Choosing moments to bound the energy of a seven-site cluster with 11 bonds in the Hubbard model

The seven sites have one orbital each, and the 11 bonds are 1–2–3–4–5, 6–7, 1–4, 1–5, 2–4, 2–5, 3–6 and 3–7. The Hamiltonian is H = −t Σ hᵢⱼ + Σ εᵢnᵢ + U Σ nᵢ↑nᵢ↓, where hᵢⱼ = Σσ (c†ᵢσ cⱼσ + h.c.) hops along a bond. Here t = 1 and U = 8, so energies are in units of t. The site energy εᵢ is 1 on sites 1 and 5, and 0 elsewhere.

E₀ is the lowest energy of this finite lattice model with seven electrons. Which of 10 families of constraints raise a lower bound on it most cheaply?

Bounds are rounded outwards (lower ones down, upper ones up), and in the table of candidates, shares between 1.5% and 2% are rounded down. Unless stated otherwise, gaps and percentages come from the printed numbers.

The one-electron levels are −3.161, −1.692, 0.692, 1 (twice), 2 and 2.161, so seven free electrons leave an open shell, with one in the two orbitals at 1, at a total of −7.32. With the interaction, the best determinant found gives E₀ ≤ 0.0597, and a Lanczos vector of spin 1/2 over 1225 determinants gives E₀ ≤ −0.4824. Their difference, 0.5421, serves as the correlation energy.

A ground state chosen with total Sᶻ = ½ makes the matrix ⟨A†B⟩ positive semidefinite for A, B in any list of operators, and has ⟨A†(Σnᵢ − 7)⟩ = ⟨A†(Sᶻ − ½)⟩ = 0, so the least ⟨H⟩ under these conditions is a lower bound. The first list has 1, cᵢσ, nᵢ, nᵢ↑nᵢ↓, cᵢ↑cᵢ↓, the spins Sᵢ and their adjoints. Averaging over the eight permutations of the sites that preserve H leaves 120 unknown moments, and the bound is −6.8487. No state has the optimal moments found. They make site 3 empty, single and double with probabilities p₀ = 0.000, p₁ = 1.000 and p₂ = 0.000, for which Cauchy–Schwarz limits √(⟨h₂₃⟩² + ⟨h₃₄⟩² + ⟨h₃₆⟩² + ⟨h₃₇⟩²) to √(8p₁)(√p₀ + √p₂) = 0.00, yet they have √(1.066² + 1.066² + 0.636² + 0.636²) = 1.76.

At site 1 the equations of motion are
  [c₁↑, H] = c₁↑ − c₂↑ − c₄↑ − c₅↑ + 8n₁↓c₁↑,
  [n₁↓c₁↑, H] = 9n₁↓c₁↑ − (n₁↓c₂↑ − S⁻₁c₂↓ + c†₂↓c₁↑c₁↓) − (n₁↓c₄↑ − S⁻₁c₄↓ + c†₄↓c₁↑c₁↓) − (n₁↓c₅↑ − S⁻₁c₅↓ + c†₅↓c₁↑c₁↓).
They suggest some of these 10 candidates, each taken together with adjoints, spin-rotated images and i ↔ j:
- Hubbard operators: nᵢ↓cᵢ↑ on the 7 sites
- bond hops: c†ᵢσ cⱼσ′ on the 11 bonds
- spin-dressed electrons: Sᶻᵢcⱼ↑ + S⁻ᵢcⱼ↓ on the 11 bonds
- charge-dressed electrons: nᵢcⱼ↑ on the 11 bonds
- pair-dressed holes: c†ⱼ↓cᵢ↑cᵢ↓ on the 11 bonds
- spin twists: Sᵢ×Sⱼ on the 11 bonds
- spin-dressed Hubbard operators: Sᶻᵢ(nⱼ↓ − ½)cⱼ↑ + S⁻ᵢ(nⱼ↑ − ½)cⱼ↓ on the 11 bonds
- distant spin dressings: Sᶻᵢcₖ↑ + S⁻ᵢcₖ↓ on the 6 pairs i, k two bonds apart
- distant hops: c†ᵢσ cₖσ′ on the 6 pairs i, k two bonds apart
- three-site operators: the spin-½ parts of c†cc, one factor per site, on the 14 connected triples

Each round tries every candidate left. The table gives the share of the remaining gap that it closes, and in brackets the moments that it adds. Of those that close at least 2% and a third of the round's largest share, the best per added moment is kept. A row ends when its family is kept. We stop after six rounds. Figures for sets whose bounds aren't printed use unrounded values.

candidate | round 1 | round 2 | round 3 | round 4 | round 5 | round 6
Hubbard operators | 78% (48)
bond hops | 86% (255) | 44% (237) | 10% (183) | 6% (157) | 19% (157) | 16% (192)
spin-dressed electrons | 0% (206) | 80% (222)
charge-dressed electrons | 66% (190) | 16% (194) | 16% (275) | 15% (322) | 9% (454) | 9% (454)
pair-dressed holes | 47% (168) | 9% (208) | 12% (289) | 14% (334) | 7% (446) | 7% (446)
spin twists | 0% (42) | 0% (42) | 5% (32) | 1.8% (28) | 10% (18)
spin-dressed Hubbard operators | 0.1% (228) | 33% (222) | 42% (288) | 39% (349)
distant spin dressings | 0% (75) | 4% (91) | 29% (174)
distant hops | 13% (100) | 0% (92) | 4% (72) | 0.2% (55) | 1% (55) | 1% (74)
three-site operators | 0% (877) | 7% (1037) | 27% (1224) | 26% (1324) | 19% (1702) | 18% (1702)

round | added | moments | largest block | seconds for the kept set | E₀ ≥ | gap/correlation energy
1 | Hubbard operators | 168 | 11 | 0.07 | −1.8968 | 261%
2 | spin-dressed electrons | 390 | 17 | 0.2 | −0.7651 | 52%
3 | distant spin dressings | 564 | 21 | 0.5 | −0.6826 | 37%
4 | spin-dressed Hubbard operators | 913 | 30 | 1.3 | −0.6038 | 22%
5 | spin twists | 931 | 30 | 1.2 | −0.5915 | 20%
6 | bond hops | 1123 | 32 | 2.1 | −0.5741 | 17%

The spin-dressed electrons work together with the Hubbard operators: they raise the bound by under 0.001 in round 1, but by 1.1317 in round 2. Once the Hubbard operators are in, the gain from bond hops falls from 5.453 to 0.629. Leaving one family out of the final set multiplies its gap by 5.3 (Hubbard operators), 5.0 (spin-dressed electrons), 1.24 (distant spin dressings), 2.0 (spin-dressed Hubbard operators), 1.07 (spin twists) and 1.19 (bond hops).

Here are some uncertified moments of the optima found, beside the symmetry-averaged trial state's. Spin correlations are left out where the energy needn't fix them yet.

moment | round 1 | round 2 | round 6 | trial state
⟨n₁⟩ | 0.985 | 0.978 | 0.978 | 0.990
⟨n₂⟩ | 1.007 | 1.023 | 1.026 | 1.019
⟨n₃⟩ | 1.000 | 1.003 | 1.000 | 1.003
⟨n₆⟩ | 1.008 | 0.997 | 0.995 | 0.989
⟨n₁↑n₁↓⟩ | 0.033 | 0.031 | 0.030 | 0.024
⟨n₂↑n₂↓⟩ | 0.050 | 0.057 | 0.056 | 0.053
⟨n₃↑n₃↓⟩ | 0.065 | 0.059 | 0.056 | 0.045
⟨n₆↑n₆↓⟩ | 0.039 | 0.034 | 0.031 | 0.029
⟨h₁₂⟩ | 0.527 | 0.401 | 0.409 | 0.514
⟨h₁₅⟩ | 0.598 | 0.572 | 0.509 | −0.021
⟨h₂₃⟩ | 0.582 | 0.600 | 0.570 | 0.522
⟨h₂₄⟩ | 0.501 | 0.188 | 0.097 | 0.039
⟨h₃₆⟩ | 0.656 | 0.432 | 0.392 | 0.248
⟨h₆₇⟩ | 0.675 | 0.708 | 0.683 | 0.899
⟨S₁·S₂⟩ | – | −0.205 | −0.199 | −0.373
⟨S₁·S₅⟩ | – | −0.343 | −0.288 | 0.221
⟨S₂·S₃⟩ | – | −0.310 | −0.328 | −0.361
⟨S₂·S₄⟩ | – | 0.084 | 0.173 | 0.208
⟨S₃·S₆⟩ | – | −0.166 | −0.136 | −0.002
⟨S₆·S₇⟩ | – | −0.477 | −0.473 | −0.686

With the multipliers checked in interval arithmetic, the families kept give −0.5741 ≤ E₀ ≤ −0.4824. For other values of U, here is the bracket with the first list and Hubbard operators, and the share of it that one more family closes.

U | −8 | −2 | 1 | 2 | 4 | 16
E₀ ≤ | −27.772 | −11.647 | −5.742 | −4.423 | −2.456 | 0.665
E₀ ≥ | −28.988 | −12.211 | −6.019 | −5.010 | −3.584 | −0.307
bond hops | 44% | 71% | 64% | 53% | 51% | 44%
spin-dressed electrons | 36% | 45% | 84% | 81% | 81% | 89%
charge-dressed electrons | 50% | 61% | 44% | 35% | 24% | 12%
pair-dressed holes | 40% | 40% | 25% | 17% | 14% | 6%
spin twists | 0% | 0% | 0% | 0% | 0% | 0%
spin-dressed Hubbard operators | 16% | 18% | 30% | 26% | 24% | 70%
distant spin dressings | 8% | 11% | 8% | 6% | 4% | 4%
distant hops | <0.1% | 0% | 0% | 0% | 0% | 0%
three-site operators | 17% | 27% | 17% | 14% | 12% | 4%